Bounds on the lowest ²Σ⁺, ⁴Σ⁺ and ²Π levels of BeHe³⁺ at R = 0.3 bohr

Three electrons move in the continuum around fixed nuclei: Be and He are a distance R apart, where R = 0.3. In atomic units Ĥ = h₁ + h₂ + h₃ + 1/r₁₂ + 1/r₁₃ + 1/r₂₃, with h = −∇²/2 − 4/r_Be − 2/r_He. Energies omit the nuclear repulsion, 8/0.3 ≈ 26.667. The point group is C∞v, of whose rotations about the z axis only multiples of 45° are used to sort the states. In each of the sectors ²Σ⁺ (totally symmetric), ⁴Σ⁺ and ²Π (transforming like x), the levels are E₀ ≤ E₁ ≤ …, with each multiplet counted once. Enclose E₀.

Bounds are rounded outwards (lower ones and ρ down, upper ones up). Percentage gaps come from the printed numbers.

The simplest bound unites the centres. With the hydrogen-like g_A = −∇²/2 − 6/r_A, h = (2/3)g_Be + (1/3)g_He, so dropping the repulsion and filling each g's shells gives at least −40.5 for doublets (1s² 2s) and −27 for quartets (1s 2s 2p). The states of h below −0.94 are counted by the eigenvalues above 1 of its Birman–Schwinger kernel. Expanding that in 1300 Sturmians, with a bound on the rest, shows that eigenvalue number 31 is at most 0.893, so there are only 30: 10×σ + 6×π + 3×δ + φ. Gaussian orbitals |i⟩ approximate those, and 5×σ + 3×π + δ more allow for correlation. Bounds on their residuals prove h ≥ Σ eᵢ|i⟩⟨i| − 0.94(1 − P), where P projects on all 43. These are the main ones used below, with their radius about the centre of charge, their mean inverse distance from each kind of centre (which shows where they sit) and their e:

orbital | √⟨r²⟩ | ⟨1/r_Be⟩ | ⟨1/r_He⟩ | e
1σ | 0.363 | 4.42 | 3.40 | −14.030
2σ | 0.838 | 1.71 | 1.85 | −4.906
1π | 0.953 | 1.41 | 1.36 | −4.326
3σ | 1.22 | 1.27 | 1.13 | −3.952
4σ | 2.1 | 0.72 | 0.76 | −2.111
5σ | 1.9 | 0.68 | 0.68 | −2.020
2π | 1.9 | 0.67 | 0.67 | −2.009
1δ | 1.9 | 0.66 | 0.65 | −1.983
3π | 2.3 | 0.64 | 0.63 | −1.949
6σ | 2.6 | 0.60 | 0.55 | −1.833
4π | 3.7 | 0.38 | 0.38 | −1.129
1φ | 3.2 | 0.37 | 0.37 | −1.122

Without repulsion a configuration has its bare energy, the sum of its e. Bazley's projection restores part of the repulsion: by Cauchy–Schwarz, 1/r₁₂ is at least the operator that is (Q r₁₂ Q)⁻¹ on a set Q of orbital pairs and 0 elsewhere. With the three projected repulsions kept together, a state with an electron outside P is only known to lie above the other two electrons' bound plus that electron's −0.94. That is a ceiling on the bounds, at −25.433 − 0.94 = −26.373 for doublets and −17.653 − 0.94 = −18.593 for quartets. With all pairs in Q, the sectors with the lowest bounds are:

sector | lowest configuration | bare | configurations | E₀ ≥
²Σ⁺ | (1σ)² 2σ | −14.030 − 14.030 − 4.906 = −32.966 | 2990 | −27.810
²Π | (1σ)² 1π | −14.030 − 14.030 − 4.326 = −32.386 | 4382 | −27.511
²Δ | (1σ)² 1δ | −14.030 − 14.030 − 1.983 = −30.043 | 3284 | ceiling
²Φ | (1σ)² 1φ | −14.030 − 14.030 − 1.122 = −29.182 | 2238 | ceiling
⁴Σ⁺ | 1σ 2σ 3σ | −14.030 − 4.906 − 3.952 = −22.888 | 1265 | −19.991
⁴Π | 1σ 2σ 1π | −14.030 − 4.906 − 4.326 = −23.262 | 2070 | −19.982
⁴Σ⁻ | 1σ (1π)² | −14.030 − 4.326 − 4.326 = −22.682 | 1020 | −19.570
⁴Δ | 1σ 2σ 1δ | −14.030 − 4.906 − 1.983 = −20.919 | 1523 | ceiling
⁴Φ | 1σ 1π 1δ | −14.030 − 4.326 − 1.983 = −20.339 | 1030 | ceiling

The next bare energies in ²Σ⁺ are (1σ)² 3σ at −32.012, (1σ)² 4σ at −30.171 and (1σ)² 5σ at −30.080. The next bare energies in ⁴Σ⁺ are 1σ 2σ 4σ at −21.047, 1σ 2σ 5σ at −20.956 and 1σ 2σ 6σ at −20.769. The next bare energies in ²Π are (1σ)² 2π at −30.069, (1σ)² 3π at −30.009 and (1σ)² 4π at −29.189. With Q limited to pairs of the lowest orbitals (31 s in all), the ceiling and the first two levels' bounds are:

orbitals | ²Σ⁺ ceiling | E₀ ≥ | E₁ ≥ | ⁴Σ⁺ ceiling | E₀ ≥ | E₁ ≥ | ²Π ceiling | E₀ ≥ | E₁ ≥
2 | −26.817 | −29.830 | −28.447 | −19.297 | −21.761 | −20.367 | −26.817 | −30.204 | −27.887
4 | −26.807 | −29.820 | −28.437 | −18.923 | −21.761 | −20.095 | −26.807 | −28.090 | −27.877
5 | −26.751 | −28.373 | −28.047 | −18.734 | −20.234 | −19.906 | −26.751 | −28.025 | −27.821
7 | −26.746 | −28.335 | −28.039 | −18.703 | −20.199 | −19.597 | −26.746 | −28.020 | −27.816
13 | −26.742 | −28.327 | −28.031 | −18.701 | −20.193 | −19.595 | −26.742 | −27.987 | −26.932
18 | −26.726 | −28.298 | −27.993 | −18.690 | −20.160 | −18.879 | −26.726 | −27.969 | −26.915
30 | −26.719 | −28.289 | −27.977 | −18.689 | −20.152 | −18.859 | −26.719 | −27.953 | −26.728
36 | −26.643 | −28.167 | −27.860 | −18.648 | −20.080 | −18.801 | −26.643 | −27.833 | ceiling
43 | −26.373 | −27.810 | −27.539 | −18.593 | −19.991 | −18.730 | −26.373 | −27.511 | ceiling

For a normalized ψ of K symmetrized correlated Gaussians, λ = ⟨Ĥ⟩ is an upper bound and r = (Ĥ − λ)ψ is the residual. If λ < ρ ≤ E₁, then (Ĥ − E₀)(Ĥ − ρ) ≥ 0, which gives Temple's E₀ ≥ λ − ‖r‖²/(ρ − λ). Even with half its kinetic energy, h is certified to stay above −24. So with T the electrons' kinetic energy and any s > 0, Ĥ + c ≥ (T + s)/2 for c = 72 + s/2. Dividing the product by Ĥ + c discounts the residual's short wavelengths, and gives the weighted bound E₀ ≥ λ − μ(ρ + c)/(ρ − λ) for a certified μ ≥ 2⟨r|(T + s)⁻¹|r⟩. Both norms are rounded up far enough to cover the rounding of λ.

²Σ⁺ has ρ = −27.539, s = 20 and c = 82:

K | λ | ‖r‖² | μ | Temple's bound | weighted bound | seconds
4 | −27.233 | 111 | 0.293 | no bound | no bound | 0.1
8 | −27.330 | 61.3 | 0.102 | no bound | no bound | 0.3
16 | −27.497 | 79.4 | 0.184 | no bound | no bound | 0.7
32 | −27.581 | 53.2 | 0.0703 | −1294.3 | −118.739 | 1.9
64 | −27.609 | 30.0 | 0.0172 | −456.2 | −40.991 | 5.3
128 | −27.616 | 14.1 | 0.00396 | −210.8 | −30.417 | 18
256 | −27.617 | 7.16 | 0.000769 | −119.5 | −28.154 | 66

In the last row ρ − λ = 0.078, so the weighted bound subtracts 0.000769·54.461/0.078 ≤ 0.537.

⁴Σ⁺ has ρ = −18.73, s = 20 and c = 82:

K | λ | ‖r‖² | μ | Temple's bound | weighted bound | seconds
4 | −19.426 | 110 | 0.832 | −177.5 | −95.060 | 0.1
8 | −19.799 | 79.0 | 0.291 | −93.7 | −37.023 | 0.3
16 | −19.915 | 44.1 | 0.0837 | −57.2 | −24.384 | 0.6
32 | −19.954 | 27.6 | 0.0206 | −42.6 | −21.019 | 1.5
64 | −19.962 | 16.7 | 0.00497 | −33.6 | −20.218 | 4.5
128 | −19.9649 | 8.50 | 0.000966 | −26.85 | −20.0144 | 18
256 | −19.9653 | 4.41 | 0.000207 | −23.54 | −19.9760 | 65

In the last row ρ − λ = 1.2353, so the weighted bound subtracts 0.000207·63.27/1.2353 ≤ 0.0107.

²Π has ρ = −26.373, s = 20 and c = 82 (its Gaussians also reach ²Φ, which Bazley's bound puts above −26.373):

K | λ | ‖r‖² | μ | Temple's bound | weighted bound | seconds
4 | −26.967 | 150 | 0.684 | −279.5 | −91.023 | 0.1
8 | −27.219 | 81.3 | 0.176 | −123.4 | −38.792 | 0.3
16 | −27.297 | 59.4 | 0.0677 | −91.6 | −31.373 | 0.8
32 | −27.323 | 25.5 | 0.0178 | −54.2 | −28.366 | 2.4
64 | −27.328 | 20.3 | 0.00540 | −48.6 | −27.643 | 9.5
128 | −27.3307 | 6.70 | 0.00119 | −34.33 | −27.3999 | 30
256 | −27.3310 | 5.94 | 0.000336 | −33.54 | −27.3506 | 120

In the last row ρ − λ = 0.9580, so the weighted bound subtracts 0.000336·55.627/0.9580 ≤ 0.0196.

Here are the lower bounds together. In brackets is each one's gap to the best upper bound, relative to the ionization energy (the ion's ground energy, from a separate trial function, less this level's upper bound: −25.276 + 27.617 = 2.341 for ²Σ⁺, −25.276 + 27.331 = 2.055 for ²Π) and the mean electron repulsion (2.697 for ⁴Σ⁺).

method | ²Σ⁺ | ⁴Σ⁺ | ²Π
united centres | −40.5 (550%) | −27 (261%) | −40.5 (641%)
bare | −32.966 (228%) | −22.888 (108%) | −32.386 (246%)
Bazley, 43 orbitals | −27.810 (8.2%) | −19.991 (0.95%) | −27.511 (8.8%)
Temple | −119.5 (3925%) | −23.54 (133%) | −33.54 (302%)
weighted | −28.154 (23%) | −19.9760 (0.40%) | −27.3506 (0.95%)
E₀ ∈ | [−27.810, −27.617] | [−19.9760, −19.9653] | [−27.3506, −27.3310]

⁴Σ⁺ − ²Σ⁺ is in [7.6410, 7.8447], and the first row whose bound on ⁴Σ⁺ proves that order is "united centres". ²Π − ²Σ⁺ is in [0.2664, 0.4790], and the first row whose bound on ²Π proves that order is "Bazley, 43 orbitals". Adding at least 26.666 for the centres puts ²Σ⁺ above −1.144, at least 14.453 above separated ground-state Be²⁺ + He⁺ (at most −(4 − 5/16)² − 2 ≤ −15.597, by a screened 1s² trial function). The lowest doublet is ²Σ⁺, as the same methods give ²Π ≥ −27.3506 and at least −26.373 in every other sector. With only ⁴Π ≥ −19.982 from Bazley's projection, this does not prove ⁴Σ⁺ to be the lowest quartet. The last trial functions have these means, which are not bounds (Σ runs over the electrons or their pairs, and equivalent centres are averaged):

state | kinetic energy | r₁₂ | Σ1/rᵢⱼ | Σ1/r_Be | Σ1/r_He
²Σ⁺ | 21.621 | 0.938 | 4.829 | 9.592 | 7.851
⁴Σ⁺ | 16.631 | 1.41 | 2.697 | 6.882 | 5.882
²Π | 20.768 | 1.02 | 4.583 | 9.379 | 7.583